Five spins coupled to two boson modes

X and Z are Pauli matrices, a string is a product of them, and a₁ and a₂ annihilate bosons. Enclose the lowest eigenvalue E₀ of
  (a) H = −4X₁ − 4X₂ − 4X₃ − 3X₄ − X₅ + a₁†a₁ + (a₁ + a₁†)(2Z₁ + Z₂ + Z₃ + Z₄) + a₂†a₂ + (a₂ + a₂†)(2Z₂ + Z₃ + 2Z₄ − Z₅)
  (b) H = −4X₁ − 4X₂ − 3X₃ − 4X₄ − 3X₅ + a₁†a₁ + (a₁ + a₁†)(Z₁ + Z₂ + Z₃ + Z₄) + 4a₂†a₂ + (a₂ + a₂†)(2Z₂ + 2Z₃ + Z₄ + Z₅)
  (c) H = −X₁ − 2X₂ − 3X₃ − 2X₄ − X₅ + a₁†a₁ + (a₁ + a₁†)(Z₁ + Z₂ + Z₃ + 2Z₄) + 2a₂†a₂ + (a₂ + a₂†)(−Z₂ + 2Z₃ − Z₄ + Z₅)

Bounds are rounded outwards (lower ones down, upper ones up). Percentages come from the rounded numbers as printed.

(a) A mode of frequency ω that couples to a spin operator Q has ωa†a + (a + a†)Q = ω(a + Q/ω)†(a + Q/ω) − Q²/ω. The first term is nonnegative, and is dropped. Here Q²/ω is
  (2Z₁ + Z₂ + Z₃ + Z₄)²/1 = 7 + 4Z₁Z₂ + 4Z₁Z₃ + 4Z₁Z₄ + 2Z₂Z₃ + 2Z₂Z₄ + 2Z₃Z₄, for a₁
  (2Z₂ + Z₃ + 2Z₄ − Z₅)²/1 = 10 + 4Z₂Z₃ + 8Z₂Z₄ − 4Z₂Z₅ + 4Z₃Z₄ − 2Z₃Z₅ − 4Z₄Z₅, for a₂
so H ≥ −17 + K, with K = −4X₁ − 4X₂ − 4X₃ − 3X₄ − X₅ − 4Z₁Z₂ − 4Z₁Z₃ − 4Z₁Z₄ − 6Z₂Z₃ − 10Z₂Z₄ − 6Z₃Z₄ + 4Z₂Z₅ + 2Z₃Z₅ + 4Z₄Z₅. On any set of mutually anticommuting strings P, Σ⟨P⟩² ≤ 1, because the operator Σ⟨P⟩P has the mean Σ⟨P⟩² and squares to that same number. These inequalities can be added with weights. The weighted sets
  2 × {X₁, Z₁Z₂}
  1 × {X₁, Z₁Z₃}
  1 × {X₃, Z₁Z₃}
  2 × {X₂, Z₂Z₃}
  1 × {X₃, Z₂Z₃}
  2 × {X₁, Z₁Z₄}
  3 × {X₂, Z₂Z₄}
  2 × {X₄, Z₂Z₄}
  3 × {X₃, Z₃Z₄}
  1 × {X₂, Z₂Z₅}
  1 × {X₅, Z₂Z₅}
  1 × {X₃, Z₃Z₅}
  2 × {X₄, Z₄Z₅}
add up to 5⟨X₁⟩² + 6⟨X₂⟩² + 6⟨X₃⟩² + 4⟨X₄⟩² + ⟨X₅⟩² + 2⟨Z₁Z₂⟩² + 2⟨Z₁Z₃⟩² + 2⟨Z₁Z₄⟩² + 3⟨Z₂Z₃⟩² + 5⟨Z₂Z₄⟩² + 3⟨Z₃Z₄⟩² + 2⟨Z₂Z₅⟩² + ⟨Z₃Z₅⟩² + 2⟨Z₄Z₅⟩² ≤ 22. By Cauchy–Schwarz, with each squared coupling divided by its coefficient in that sum,
  ⟨K⟩² ≤ 22·(16/5 + 16/6 + 16/6 + 9/4 + 1 + 16/2 + 16/2 + 16/2 + 36/3 + 100/5 + 36/3 + 16/2 + 4 + 16/2) = 65857/30,
so E₀ ≥ −63.8534.

For an upper bound, give the spins (⟨Z⟩, ⟨X⟩) = (0.96, 0.28), (1, 0), (0.96, 0.28), (1, 0), (−1, 0), so that ⟨Q⟩ is 4.88 for a₁ and 5.96 for a₂. A coherent state with a = −⟨Q⟩/ω adds −⟨Q⟩²/ω, and ⟨H⟩ = −4·0.28 − 4·0.28 − 23.8144 − 35.5216 = −61.576.

Hence −63.8534 ≤ E₀ ≤ −61.576, a gap of 3.7% of the trial energy's depth below the mean over all spin states with no bosons (at 0).

(b) Here Q²/ω is
  (Z₁ + Z₂ + Z₃ + Z₄)²/1 = 4 + 2Z₁Z₂ + 2Z₁Z₃ + 2Z₁Z₄ + 2Z₂Z₃ + 2Z₂Z₄ + 2Z₃Z₄, for a₁
  (2Z₂ + 2Z₃ + Z₄ + Z₅)²/4 = 5/2 + 2Z₂Z₃ + Z₂Z₄ + Z₂Z₅ + Z₃Z₄ + Z₃Z₅ + (1/2)Z₄Z₅, for a₂
so H ≥ −13/2 + K, with K = −4X₁ − 4X₂ − 3X₃ − 4X₄ − 3X₅ − 2Z₁Z₂ − 2Z₁Z₃ − 2Z₁Z₄ − 4Z₂Z₃ − 3Z₂Z₄ − 3Z₃Z₄ − Z₂Z₅ − Z₃Z₅ − (1/2)Z₄Z₅. The weighted sets
  4 × {X₁, Z₁Z₂}
  4 × {X₁, Z₁Z₃}
  8 × {X₂, Z₂Z₃}
  1 × {X₁, Z₁Z₄}
  3 × {X₄, Z₁Z₄}
  1 × {X₂, Z₂Z₄}
  5 × {X₄, Z₂Z₄}
  6 × {X₃, Z₃Z₄}
  2 × {X₅, Z₂Z₅}
  2 × {X₅, Z₃Z₅}
  1 × {X₅, Z₄Z₅}
add up to 9⟨X₁⟩² + 9⟨X₂⟩² + 6⟨X₃⟩² + 8⟨X₄⟩² + 5⟨X₅⟩² + 4⟨Z₁Z₂⟩² + 4⟨Z₁Z₃⟩² + 4⟨Z₁Z₄⟩² + 8⟨Z₂Z₃⟩² + 6⟨Z₂Z₄⟩² + 6⟨Z₃Z₄⟩² + 2⟨Z₂Z₅⟩² + 2⟨Z₃Z₅⟩² + ⟨Z₄Z₅⟩² ≤ 37. By Cauchy–Schwarz,
  ⟨K⟩² ≤ 37·(16/9 + 16/9 + 9/6 + 16/8 + 9/5 + 4/4 + 4/4 + 4/4 + 16/8 + 9/6 + 9/6 + 1/2 + 1/2 + (1/4)/1) = 120583/180,
so E₀ ≥ −32.3826.

For an upper bound, give the spins (⟨Z⟩, ⟨X⟩) = (−0.8, 0.6), (−0.96, 0.28), (−0.96, 0.28), (−0.96, 0.28), (−0.6, 0.8), so that ⟨Q⟩ is −3.68 for a₁ and −5.4 for a₂. Then ⟨H⟩ = −4·0.6 − 4·0.28 − 3·0.28 − 4·0.28 − 3·0.8 − 13.5424 − 0.25·29.16 = −28.7124.

Hence −32.3826 ≤ E₀ ≤ −28.7124, a gap of 13% of the trial energy's depth below the mean over all spin states with no bosons (at 0).

(c) Here Q²/ω is
  (Z₁ + Z₂ + Z₃ + 2Z₄)²/1 = 7 + 2Z₁Z₂ + 2Z₁Z₃ + 4Z₁Z₄ + 2Z₂Z₃ + 4Z₂Z₄ + 4Z₃Z₄, for a₁
  (−Z₂ + 2Z₃ − Z₄ + Z₅)²/2 = 7/2 − 2Z₂Z₃ + Z₂Z₄ − Z₂Z₅ − 2Z₃Z₄ + 2Z₃Z₅ − Z₄Z₅, for a₂
so H ≥ −21/2 + K, with K = −X₁ − 2X₂ − 3X₃ − 2X₄ − X₅ − 2Z₁Z₂ − 2Z₁Z₃ − 4Z₁Z₄ − 5Z₂Z₄ − 2Z₃Z₄ + Z₂Z₅ − 2Z₃Z₅ + Z₄Z₅. The weighted sets
  2 × {X₁, Z₁Z₂}
  2 × {X₃, Z₁Z₃}
  4 × {X₄, Z₁Z₄}
  4 × {X₂, Z₂Z₄}
  1 × {X₄, Z₂Z₄}
  2 × {X₃, Z₃Z₄}
  1 × {X₅, Z₂Z₅}
  2 × {X₃, Z₃Z₅}
  1 × {X₅, Z₄Z₅}
add up to 2⟨X₁⟩² + 4⟨X₂⟩² + 6⟨X₃⟩² + 5⟨X₄⟩² + 2⟨X₅⟩² + 2⟨Z₁Z₂⟩² + 2⟨Z₁Z₃⟩² + 4⟨Z₁Z₄⟩² + 5⟨Z₂Z₄⟩² + 2⟨Z₃Z₄⟩² + ⟨Z₂Z₅⟩² + 2⟨Z₃Z₅⟩² + ⟨Z₄Z₅⟩² ≤ 19. By Cauchy–Schwarz,
  ⟨K⟩² ≤ 19·(1/2 + 4/4 + 9/6 + 4/5 + 1/2 + 4/2 + 4/2 + 16/4 + 25/5 + 4/2 + 1 + 4/2 + 1) = 4427/10,
so E₀ ≥ −31.5405.

For an upper bound, give the spins (⟨Z⟩, ⟨X⟩) = (1, 0), (0.96, 0.28), (0.96, 0.28), (1, 0), (−0.28, 0.96), so that ⟨Q⟩ is 4.92 for a₁ and −0.32 for a₂. Then ⟨H⟩ = −2·0.28 − 3·0.28 − 0.96 − 24.2064 − 0.5·0.1024 = −26.6176.

Hence −31.5405 ≤ E₀ ≤ −26.6176, a gap of 18% of the trial energy's depth below the mean over all spin states with no bosons (at 0).